Density-matrix conditions for benzocyclobutadiene in the Hubbard model

The molecule is C₈H₆, with the SMILES C1=Cc2ccccc21. Its eight carbons, numbered in that order, have one π orbital each, and the nine bonds are 1–2–…–8, 1–8 and 3–8. The Hamiltonian is H = −t Σ hᵢⱼ + U Σ nᵢ↑nᵢ↓, where hᵢⱼ = Σσ (c†ᵢσ cⱼσ + h.c.) hops along a bond. Here t = 1 and U = 1, so energies are in units of t.

We bound E₀, the lowest energy of this finite lattice model with eight π electrons and any spin, by minimizing ⟨H⟩ under conditions that every two-electron density matrix obeys. The dual solutions are verified in interval arithmetic.

Bounds are rounded outwards (lower ones down, upper ones up, after a tiny safety margin that can shift even round values). Gaps, gains and their percentages come from the printed numbers.

The Hückel levels are ±2.356, ±1.477, ±1.095 and ±0.262, so eight free electrons close a shell below a gap of 0.524. The best determinant found gives E₀ ≤ −8.3811 and a Lanczos vector of spin 0 over 4900 determinants gives E₀ ≤ −8.5500, a correlation energy of 0.1689.

Averaged over spin rotations and the symmetry (1↔2, 3↔8, 4↔7, 5↔6), the one- and two-electron density matrices have 580 distinct entries, which fix ⟨H⟩ and are tied by ⟨Σnᵢ⟩ = 8 and ⟨c†c(Σnᵢ − 8)⟩ = 0. Condition D asks for ⟨A†A⟩ ≥ 0 for every combination A of products cc, which gives blocks of 36 singlet and 28 triplet pairs. Alone, it lets all 28 electron pairs take the ground state of two electrons with the one-body terms divided by 7. That energy is at least −0.6133 for a singlet and −0.5476 for a triplet, so E₀ ≥ 28×(−0.6133) = −17.1724. This puts 7.38 electrons in one orbital.

Q does the same for c†c†, and G for c†c less a constant, with 64 charge and 64 spin operators. T1 and T2 ask for ⟨A†A + AA†⟩ ≥ 0 with A made of ccc or of c†cc, in which three-electron terms cancel; T2 has 512 spin-½ and 224 spin-3/2 operators. Symmetry splits the blocks further.

conditions | largest block | seconds | E₀ ≥ | gap/correlation energy
DQ | 20 | 0.7 | −8.942 | 232%
DG | 32 | 1.6 | −8.5896 | 23%
DQG | 32 | 1.8 | −8.5786 | 17%
DQG + T1 | 84 | 6.1 | −8.5583 | 4.9%
DQG + T2 terms within a bond | 32 | 2.1 | −8.5786 | 17%
DQG + T2 terms on any two atoms | 88 | 3.1 | −8.5727 | 13%
DQG + T1 + T2 | 256 | 50 | −8.5530 | 1.8%

The optima found violate the missing conditions by these lowest eigenvalues, for A with a unit vector of coefficients over distinct products of spin orbitals.

optimum | Q (singlet, triplet) | G (charge, spin) | T1 (spin ½, 3/2) | T2 (spin ½, 3/2)
D | −2.8, −2.8 | −3.5, −22 | −2.9, −2.9 | −22, −22
DQ | imposed | −0.15, −0.15 | −0.046, −0.017 | −0.20, −0.15
DG | −0.023, −0.0026 | imposed | −0.022, −0.0052 | −0.026, −0.0073
DQG | imposed | imposed | −0.0037, −0.0030 | −0.0058, −0.0036
DQG + T1 | imposed | imposed | imposed | −0.0015, −0.0010

A most violated T2 operator at the DQG optimum has 1%, 38% and 61% of its weight on one, two and three atoms. Of the 0.0256 that T1 and T2 gain together, T1 alone brings 79% and T2 within bonds 0%. Taking one block out of DQG lowers its unrounded bound by 0.093 for G's spin block, 0.026 for G's charge block, 0.007 for D's singlets and 0.007 for Q's singlets, and by under 0.001 for D's triplets or Q's triplets. Some of the uncertified optimal moments compare with the symmetry-averaged trial state's as follows.

moment | DQ | DQG | all five | trial state
⟨n₁↑n₁↓⟩ | 0.132 | 0.185 | 0.190 | 0.190
⟨n₃↑n₃↓⟩ | 0.139 | 0.205 | 0.213 | 0.215
⟨n₄↑n₄↓⟩ | 0.138 | 0.207 | 0.213 | 0.214
⟨n₅↑n₅↓⟩ | 0.138 | 0.205 | 0.212 | 0.213
⟨h₁₂⟩ | 1.751 | 1.690 | 1.706 | 1.711
⟨h₁₈⟩ | 0.401 | 0.467 | 0.455 | 0.452
⟨h₃₄⟩ | 1.420 | 1.415 | 1.426 | 1.428
⟨h₃₈⟩ | 1.055 | 1.060 | 1.067 | 1.069
⟨h₄₅⟩ | 1.083 | 1.124 | 1.120 | 1.120
⟨S₁·S₂⟩ | −0.604 | −0.386 | −0.386 | −0.387
⟨S₁·S₈⟩ | −0.036 | −0.046 | −0.039 | −0.038
⟨S₃·S₄⟩ | −0.413 | −0.245 | −0.243 | −0.242
⟨S₃·S₈⟩ | −0.232 | −0.143 | −0.137 | −0.136
natural occupation 3 | 1.967 | 1.980 | 1.983 | 1.984
natural occupation 4 | 1.967 | 1.912 | 1.927 | 1.931
natural occupation 5 | 0.033 | 0.088 | 0.073 | 0.069
natural occupation 6 | 0.033 | 0.020 | 0.017 | 0.016

As U varies, the first three rungs give these lower bounds.

U | best determinant | trial spin | E₀ ≤ | DQ | DG | DQG | last gap/correlation energy
−4 | −20.065 | 0 | −20.920 | −112.001 | −21.315 | −21.254 | 39%
1 | −8.3811 | 0 | −8.5500 | −8.942 | −8.5896 | −8.5786 | 17%
2 | −6.519 | 0 | −7.047 | −8.028 | −7.199 | −7.166 | 23%
4 | −4.065 | 0 | −4.920 | −6.815 | −5.316 | −5.258 | 40%
8 | −2.189 | 0 | −2.868 | −5.388 | −3.391 | −3.337 | 69%
16 | −1.117 | 0 | −1.515 | −3.916 | −1.925 | −1.895 | 95%